Two-electron density-matrix bounds for BeCCH, (5e, 7o)

The model geometry is linear, with these bond lengths in Å: Be–C1 1.65; C1–C2 1.22; C2–H 1.08. H is the Coulomb Hamiltonian of 5 electrons in the 7 natural orbitals of a ²A₁ CASSCF/cc-pVDZ solution, with 6 inner orbitals (6 a₁) kept full. This finite model is defined by its integrals in double precision, and its lower bounds say nothing about the continuum.

Orbitals (C2v labels; main atomic weights; outer means beyond the valence shells):
1 (b₁), 2 (b₂): π(C1–C2); C1 2p 50%, C2 2p 48%
3 (a₁): σ on Be; Be 2s 68%, Be 2p 26%
4 (b₁), 5 (b₂): π*(C1–C2); C2 2p 52%, C1 2p 47%
6 (b₁), 7 (b₂): outer π

The determinant Φ with occupations |2210000⟩ and unpaired spins up lies at −90.8641 hartree. E is H's lowest doublet eigenvalue, in millihartree (mEh) from there, and −E will be called the correlation energy. How closely does each positivity condition bound E, and what does it forbid?

Energy bounds are rounded outwards (lower ones down, upper ones up). The gaps and percentages that follow come from the printed numbers, and are rounded down where marked ≥.

⟨H⟩ is linear in the one- and two-electron density matrices (the moments), so its minimum under conditions that every state obeys is a lower bound, here certified in interval arithmetic. The minimizing moments are called the optimum. With annihilators a, occupations n = a†a and their total N, ⟨B†B⟩ ≥ 0 for any linear combination B of monomials aa (D), a†a† (Q) or a†a (G). For aaa (T1) or a†aa (T2), the three-electron terms cancel in ⟨B†B + BB†⟩ ≥ 0. With S_z = S = 1/2, the sum rules are ⟨X(N↑ − 3)⟩ = ⟨X(N↓ − 2)⟩ = ⟨XS₊⟩ = 0 for X = 1 or a†a. They fix 3 ↑↑, 6 ↑↓ and 1 ↓↓ electron pairs, and 6, 20 and 10 hole pairs. The 585 distinct moments fill blocks of these sizes.
operators | A₁ | A₂ | B₁ | B₂
D, Q, ΔS_z = 0 | 19 | 18 | 6 | 6
D, Q, ΔS_z = ±1 | 6 | 9 | 3 | 3
G, ΔS_z = 0 | 38 | 36 | 12 | 12
G, ΔS_z = ±1 | 19 | 18 | 6 | 6
T1, ΔS_z = ±1/2 | 24 | 27 | 48 | 48
T1, ΔS_z = ±3/2 | 6 | 9 | 10 | 10
T2, ΔS_z = ±1/2 | 79 | 81 | 165 | 165
T2, ΔS_z = ±3/2 | 24 | 27 | 48 | 48

H couples Φ by V = 204 mEh to a function with occupations |1111100⟩ that lies Δ = 982 above it, so those two alone reach about Δ/2 − √(V² + Δ²/4) = −41. Full CI (108 ²A₁ functions) gives a state Ψ with the leading weights |2210000⟩ 0.933, |1111100⟩ 0.023, |0212000⟩ 0.017, |2010200⟩ 0.017, |1110011⟩ 0.0035, |0210020⟩ 0.0016 and occupations 1.931, 1.931, 1.000, 0.062, 0.062, 0.007, 0.007. Ψ proves E ≤ −80.963 and is numerically exact, so a lower bound's gap to that is its own slack. Among cheaper upper bounds, CISD (45 functions) gives −77.3 and CISDT (89 functions) gives −78.2, with excitations counted by orbital occupations.

In the ladder, Pauli caps each spin orbital at one electron. An eigenvalue is the least value of a condition's mean square over B with coefficients of norm 1, and the last column has those below −10⁻⁵ of the next two conditions, at each optimum.
conditions | E ≥ | gap | gap over −E | seconds | eigenvalues
D | −539 | 458.037 | 566% | 0.07 | Q −1.5, G −2.7
D+Pauli | −511 | 430.037 | 531% | 0.09 | Q −0.91, G −1.7
DQ | −308 | 227.037 | 280% | 0.1 | G −0.55, T1 −0.27
DG | −85.26 | 4.297 | 5.3% | 0.2 | Q −0.019, T1 −0.019
DQG | −84.34 | 3.377 | 4.2% | 0.3 | T1 −0.0048, T2 −0.0067
DQG+T1 | −83.31 | 2.347 | 2.9% | 0.5 | T2 −0.0023
DQG+T2 | −81.405 | 0.442 | 0.55% | 2.7 | –
DQG+T1+T2 | −81.405 | 0.442 | 0.55% | 2.9 | –

D alone lets orbital 3 [σ on Be] hold 2.50 electrons, and Pauli closes 6.1% of the D gap.

The D+Pauli optimum violates Q, for example on orbital 3 [σ on Be]. For B = a†₃↑a†₃↓, B†B = (1−n₃↑)(1−n₃↓) = 1 − n₃↑ − n₃↓ + n₃↑n₃↓ has the rounded mean 0.000 in Ψ, but −0.907 in that optimum. In all, Q closes 47% of the D+Pauli gap. Imposing this inequality alone gives E ≥ −469, or 21% of the gain from Q.

The DQ optimum violates G, for example on orbitals 1, 2 [π(C1–C2)] and 4, 5 [π*(C1–C2)]. Take B₁ = a†₅↑a₂↑, B₂ = a†₁↑a₄↑ and B₃ = a†₁↓a₄↓.
rounded mean of | Ψ | DQ
B₁†B₁ = n₂↑(1−n₅↑) = n₂↑ − n₂↑n₅↑ | 0.964 | 0.839
B₂†B₂ = (1−n₁↑)n₄↑ = n₄↑ − n₁↑n₄↑ | 0.030 | 0.136
B₃†B₃ = (1−n₁↓)n₄↓ = n₄↓ − n₁↓n₄↓ | 0.030 | 0.115
B₁†B₂ = a†₂↑a₅↑a†₁↑a₄↑ = a†₁↑a†₂↑a₅↑a₄↑ | −0.058 | −0.339
B₁†B₃ = a†₂↑a₅↑a†₁↓a₄↓ = a†₁↓a†₂↑a₅↑a₄↓ | −0.086 | −0.335
B₂†B₃ = a†₄↑a₁↑a†₁↓a₄↓ = −a†₁↓a†₄↑a₄↓a₁↑ | 0.010 | 0.000
For B = B₁ + B₂ + B₃, the last column gives ⟨B†B⟩ = 0.839 + 0.136 + 0.115 − 2×0.339 − 2×0.335 + 2×0.000 = −0.258, against 0.756 in Ψ. In all, G closes 99% of the DQ gap. Imposing this 3×3 block alone gives E ≥ −297, or 4.9% of the gain from G. All of G on these 4 orbitals gives E ≥ −149.6, or 71% of that gain.

The DG optimum violates Q, for example on orbitals 1, 2 [π(C1–C2)] and 4, 5 [π*(C1–C2)]. Take B₁ = a†₅↑a†₅↓, B₂ = a†₄↑a†₄↓, B₃ = a†₁↑a†₁↓ and B₄ = a†₂↑a†₂↓.
rounded mean of | Ψ | DG
B₁†B₁ = (1−n₅↑)(1−n₅↓) = 1 − n₅↑ − n₅↓ + n₅↑n₅↓ | 0.957 | 0.958
B₂†B₂ = (1−n₄↑)(1−n₄↓) = 1 − n₄↑ − n₄↓ + n₄↑n₄↓ | 0.957 | 0.958
B₃†B₃ = (1−n₁↑)(1−n₁↓) = 1 − n₁↑ − n₁↓ + n₁↑n₁↓ | 0.021 | 0.022
B₄†B₄ = (1−n₂↑)(1−n₂↓) = 1 − n₂↑ − n₂↓ + n₂↑n₂↓ | 0.021 | 0.022
B₁†B₂ = a₅↓a₅↑a†₄↑a†₄↓ = a†₄↑a†₄↓a₅↓a₅↑ | 0.005 | 0.012
B₁†B₃ = a₅↓a₅↑a†₁↑a†₁↓ = a†₁↑a†₁↓a₅↓a₅↑ | −0.018 | −0.042
B₁†B₄ = a₅↓a₅↑a†₂↑a†₂↓ = a†₂↑a†₂↓a₅↓a₅↑ | −0.133 | −0.146
B₂†B₃ = a₄↓a₄↑a†₁↑a†₁↓ = a†₁↑a†₁↓a₄↓a₄↑ | −0.133 | −0.146
B₂†B₄ = a₄↓a₄↑a†₂↑a†₂↓ = a†₂↑a†₂↓a₄↓a₄↑ | −0.018 | −0.042
B₃†B₄ = a₁↓a₁↑a†₂↑a†₂↓ = a†₂↑a†₂↓a₁↓a₁↑ | 0.005 | −0.002
For B = B₁ + B₂ + 4B₃ + 4B₄, the last column gives ⟨B†B⟩ = 0.958 + 0.958 + 16×0.022 + 16×0.022 + 2×0.012 − 8×0.042 − 8×0.146 − 8×0.146 − 8×0.042 − 32×0.002 = −0.428, against 0.340 in Ψ. In all, Q closes 21% of the DG gap. Imposing this 4×4 block alone gives E ≥ −84.61, or 71% of the gain from Q. All of Q on these 4 orbitals gives E ≥ −84.60, or 72% of that gain.

The DQG optimum violates T1, for example on orbitals 1, 2 [π(C1–C2)] and 4, 5 [π*(C1–C2)]. Take B₁ = a₄↓a₂↓a₂↑ and B₂ = a₅↑a₂↓a₁↓ (braces are anticommutators).
rounded mean of | Ψ | DQG
{B₁†, B₁} = n₂↑n₂↓n₄↓ + (1−n₂↑)(1−n₂↓)(1−n₄↓) = 1 − n₂↑ − n₂↓ − n₄↓ + n₂↑n₂↓ + n₂↑n₄↓ + n₂↓n₄↓ | 0.0366 | 0.0395
{B₂†, B₂} = n₁↓n₂↓n₅↑ + (1−n₁↓)(1−n₂↓)(1−n₅↑) | 0.0076 | 0.0053
{B₁†, B₂} = [n₂↓ + (1−n₂↓)]a†₂↑a†₄↓a₅↑a₁↓ = a†₂↑a†₄↓a₅↑a₁↓ | −0.0153 | −0.0182
In the last column the cross term's size exceeds the Cauchy–Schwarz limit √(0.0395×0.0053) = 0.0145. For B = B₁ + 2B₂, ⟨B†B + BB†⟩ = 0.0395 + 4×0.0053 − 4×0.0182 = −0.0121, against 0.0058 in Ψ. In all, T1 closes 31% of the DQG gap. Imposing this 2×2 block alone gains next to nothing. All of T1 on these 4 orbitals gives E ≥ −84.19, or 15% of the gain from T1.

The DQG optimum violates T2, for example on orbitals 1, 2 [π(C1–C2)] and 4, 5 [π*(C1–C2)]. Take B₁ = a†₂↓a₅↑a₁↑ and B₂ = a†₅↓a₅↑a₄↑.
rounded mean of | Ψ | DQG
{B₁†, B₁} = n₁↑(1−n₂↓)n₅↑ + (1−n₁↑)n₂↓(1−n₅↑) = n₂↓ − n₁↑n₂↓ + n₁↑n₅↑ − n₂↓n₅↑ | 0.0373 | 0.0387
{B₂†, B₂} = n₄↑n₅↑(1−n₅↓) + (1−n₄↑)(1−n₅↑)n₅↓ | 0.0068 | 0.0056
{B₁†, B₂} = [n₅↑ + (1−n₅↑)]a†₁↑a†₅↓a₄↑a₂↓ = a†₁↑a†₅↓a₄↑a₂↓ | −0.0153 | −0.0182
In the last column the cross term's size exceeds the Cauchy–Schwarz limit √(0.0387×0.0056) = 0.0147. For B = B₁ + 2B₂, ⟨B†B + BB†⟩ = 0.0387 + 4×0.0056 − 4×0.0182 = −0.0117, against 0.0033 in Ψ. In all, T2 closes 87% of the DQG gap. Imposing this 2×2 block alone gains next to nothing. All of T2 on these 4 orbitals gives E ≥ −83.30, or 35% of the gain from T2.

The DQG+T1 optimum violates T2, for example on orbitals 1, 2 [π(C1–C2)] and 6, 7 [outer π]. Take B₁ = a†₇↓a₆↓a₂↑ and B₂ = a†₇↓a₇↑a₁↓.
rounded mean of | Ψ | DQG+T1
{B₁†, B₁} = n₂↑n₆↓(1−n₇↓) + (1−n₂↑)(1−n₆↓)n₇↓ = n₇↓ + n₂↑n₆↓ − n₂↑n₇↓ − n₆↓n₇↓ | 0.00345 | 0.00384
{B₂†, B₂} = n₁↓n₇↑(1−n₇↓) + (1−n₁↓)(1−n₇↑)n₇↓ | 0.00162 | 0.00140
{B₁†, B₂} = [(1−n₇↓) + n₇↓]a†₂↑a†₆↓a₇↑a₁↓ = a†₂↑a†₆↓a₇↑a₁↓ | −0.00222 | −0.00245
In the last column the cross term's size exceeds the Cauchy–Schwarz limit √(0.00384×0.00140) = 0.00232. For B = B₁ + 2B₂, ⟨B†B + BB†⟩ = 0.00384 + 4×0.00140 − 4×0.00245 = −0.00036, against 0.00105 in Ψ. In all, T2 closes 81% of the DQG+T1 gap. Imposing this 2×2 block alone gains next to nothing. All of T2 on these 4 orbitals gives E ≥ −83.21, or 5.2% of the gain from T2.

The optima's moments, here and above, are uncertified. In this selection, n with no arrow counts both spins, and S is an orbital's spin.
rounded mean of | Ψ | DQG+T1+T2 | DQG+T1 | DQG | DQ
n₁, n₂ | 1.931 | 1.929 | 1.926 | 1.925 | 1.686
n₃ | 1.000 | 1.000 | 1.000 | 0.998 | 1.000
n₄, n₅ | 0.062 | 0.063 | 0.066 | 0.068 | 0.275
n₆, n₇ | 0.007 | 0.007 | 0.008 | 0.008 | 0.039
a†₄↑a†₄↓a₁↓a₁↑ | −0.133 | −0.134 | −0.137 | −0.141 | −0.313
a†₆↑a†₆↓a₁↓a₁↑ | −0.040 | −0.040 | −0.044 | −0.047 | −0.107
a†₅↑a†₅↓a₁↓a₁↑ | −0.018 | −0.018 | −0.016 | −0.020 | −0.002
S₁·S₄ | −0.015 | −0.015 | −0.017 | −0.015 | 0.006
S₁·S₂ | −0.008 | −0.008 | −0.008 | −0.008 | 0.023

So −81.405 ≤ E ≤ −80.963. CISD provably holds at least 77.3/84.34 ≥ 91.6% of the correlation energy by DQG, and 77.3/81.405 ≥ 94.9% by DQG+T1+T2.